Delsarte–Yudin and Cohn–Woo three-point bounds for 42 particles on the sphere S¹³ with the long-range repulsion −r

N = 42 classical particles lie on the unit sphere in ℝ¹⁴, and r is the chord between two. The energy E sums −r over all 861 pairs, and E₀ is its minimum.

Bounds are rounded outwards (lower ones down, upper ones up). The percentages that pairs and triples leave or close come from the printed bounds.

With t = x·y = 1 − r²/2, a pair has f(t) = −(2 − 2t)^(1/2). The zonal polynomials of S¹³ are P₁ = t, P₂ = (14t² − 1)/13, P₃ = (16t³ − 3t)/13, P₄ = (96t⁴ − 32t² + 1)/65, … By the addition theorem, each structure factor S_k = 1 + (1/21) Σ_pairs P_k(t) is a sum of squares. For h = Σ c_k P_k,
E = 882 c₀ − 21 h(1) + Σ_pairs (f − h) + 21 Σ_(k≥1) c_k S_k,
so E₀ ≥ 882 c₀ − 21 h(1) if h ≤ f and c₁, c₂, … ≥ 0.

Where should h touch f? The uniform moments are ⟨t^j⟩ = 0, 1/14, 0, 3/224, … If S₁ to S_m vanished, a particle's 41 partners would have Σ t^j = 42⟨t^j⟩ − 1 = −1, 2, −1, −7/16, … up to j = m. Rule m, the Gauss or Radau quadrature for these sums, puts w partners at each root t of a polynomial. As f's derivatives are nonnegative, its Hermite interpolant there is an h ≤ f. Each has c_k ≥ 0, and proves E₀ ≥ 21 Σ w f. The last column is the rule's own 1 + Σ w P_(m+1)(t), which no real configuration can make negative. All entries are calculated from the unrounded t and w.
m | polynomial | t (w) | f(t) | lower bound | S_(m+1)
1 | 41t + 1 | −0.024 (41) | −1.431 | −1232.40 | −2.1
2 | (t + 1)(40t − 1) | −1 (1.98), 1/40 (39.02) | −2.000, −1.396 | −1227.37 | −1.2
3 | 27t² + 13t − 1 | −0.549 (6.11), 0.067 (34.89) | −1.760, −1.366 | −1226.451 | 1.5
At m = 4, the rule has a root outside (−1, 1). Rule 3 has S₅ = 1.3, S₆ = 0.80, S₇ = 0.95, S₈ = 1.1, S₉ = 1.0, and nothing negative up to k = 16, so by duality those degrees add nothing.

For an explicit h of degree 3, round the nodes to −0.5, −0.5, 0.1, 0.1 (doubled where h is tangent). Calculated unrounded and shown to 6 decimals, f's divided differences are
order 0: −1.732051, −1.732051, −1.341641, −1.341641
order 1: 0.57735, 0.650683, 0.745356
order 2: 0.122222, 0.157788
order 3: 0.059276
h = −1.732051 + 0.57735(t + 0.5) + 0.122222(t + 0.5)² + 0.059276(t + 0.5)²(t − 0.1)
= −1.414302 + 0.708464t + 0.175571t² + 0.059276t³
= −1.401761 + 0.719578 P₁ + 0.16303 P₂ + 0.048162 P₃.
Here f − h = (t + 0.5)²(t − 0.1)² f⁽⁴⁾(ξ)/24 ≥ 0, h(1) = −0.470991 and E₀ ≥ −1226.47.

Could real particles follow rule 3? Call its shells A, B. The polynomials ℓ_a = Σ ℓ_ak P_k that are 1 on shell a and 0 on the others are 0.1095 − 1.6223 P₁, 0.8905 + 1.6223 P₁. Sums of their products would be uniform averages, so a pair in shell c, at t, would carry 42 Σ ℓ_ak ℓ_bk P_k(t)/n_k − ℓ_a(1)δ_bc − ℓ_b(1)δ_ac triangles with the other sides a and b, where n_k = 1, 14 counts harmonics. The table uses the unrounded t and ℓ.
ab on c | Gram determinant | count
AA on A | −0.235 | −0.805
AB on A | 0.433 | 5.915
BB on A | 0.685 | 28.975
AA on B | 0.433 | 1.036
AB on B | 0.685 | 5.074
BB on B | 0.987 | 28.816
The count is negative for AA on A. About one particle, each of its B partners would see others at azimuthal cosines −0.556 (×5.074), 0.063 (×28.816), so (from the unrounded values) their structure factors on S¹² would start 0, 0, 0.17, 1.44, 1.27, 0.79.

For three distinct particles x, y, z let u = x·y, v = x·z, p = y·z − uv and q = (1 − u²)(1 − v²). The zonal polynomials of the azimuths about x become Q₀ = 1, Q₁ = p, Q₂ = (13p² − q)/12, Q₃ = (5p³ − pq)/4, Q₄ = (85p⁴ − 30p²q + q²)/56, Q₅ = (323p⁵ − 170p³q + 15pq²)/168, … Averaged over triples, M_k[i, j] = 40⟨u^i v^j Q_k⟩ + ⟨u^(i+j) (1 − u²)^k⟩ is positive semidefinite, by the same addition theorem, and the Gram determinant requires q ≥ p². A semidefinite program adds this up to total degree D, and interval arithmetic verifies its bound.
D | moments | nearest shells t (w) with w > 0.06, uncertified | lower bound | seconds
6 | 22 | −1 (0.1), −0.54 (5.9), 0.002 (9.1), 0.09 (26) | −1226.431 | 0.1
8 | 40 | −0.66 (3.4), −0.18 (7.1), 0.08 (29.5), 0.31 (1.1) | −1226.3414 | 0.2
10 | 66 | −0.65 (3.6), −0.33 (0.7), −0.01 (27.3), 0.19 (9.4) | −1226.3319 | 1.1
12 | 101 | −0.65 (3.9), 0 (30.4), 0.23 (6.8) | −1226.3292 | 2.3
14 | 146 | −0.65 (3.9), 0 (30.4), 0.23 (6.8) | no gain | 3.5
16 | 203 | −0.65 (3.9), 0 (30.4), 0.23 (6.8) | no gain | 21

The best of 1000 numerical descents has, numerically, 3 kinds of site (24 + 12 + 6), with t from −0.775 to 0.303. Its verified energy gives −1226.3292 ≤ E₀ ≤ −1226.2802. Random positions average −1206.01, so the correlation energy (the amount that the upper bound saves) is 20.27. Pairs alone leave 0.84% of the correlation energy. Triples close 11.7% of that at D = 6, 64.2% at D = 8, 69.7% at D = 10, 71.3% at D = 12, 71.3% at D = 14 and 71.3% at D = 16, leaving 0.24%.

At D = 8 the gain over pairs (uncertified) falls to 59% without M₀, 16% without M₁ and 44% without M₂. It stays above 95% without any one of q ≥ p², M₃ and M₄. At D = 16, S₁ to S₅ are 0, 0, 0, 1.7, 1.0 in the relaxed optimum (where 0 means under 10⁻⁴) and 0, 0.00043, 0.0015, 1.8, 0.85 in the trial. On the trial, the certificate's slack comes from penalized triangles (76%), M₃ (12%), pairs off the contacts (6%) and smaller terms (6%). No pair's slack can exceed the gap, so interval bounds on it show that a ground state has every r ≥ 0.44.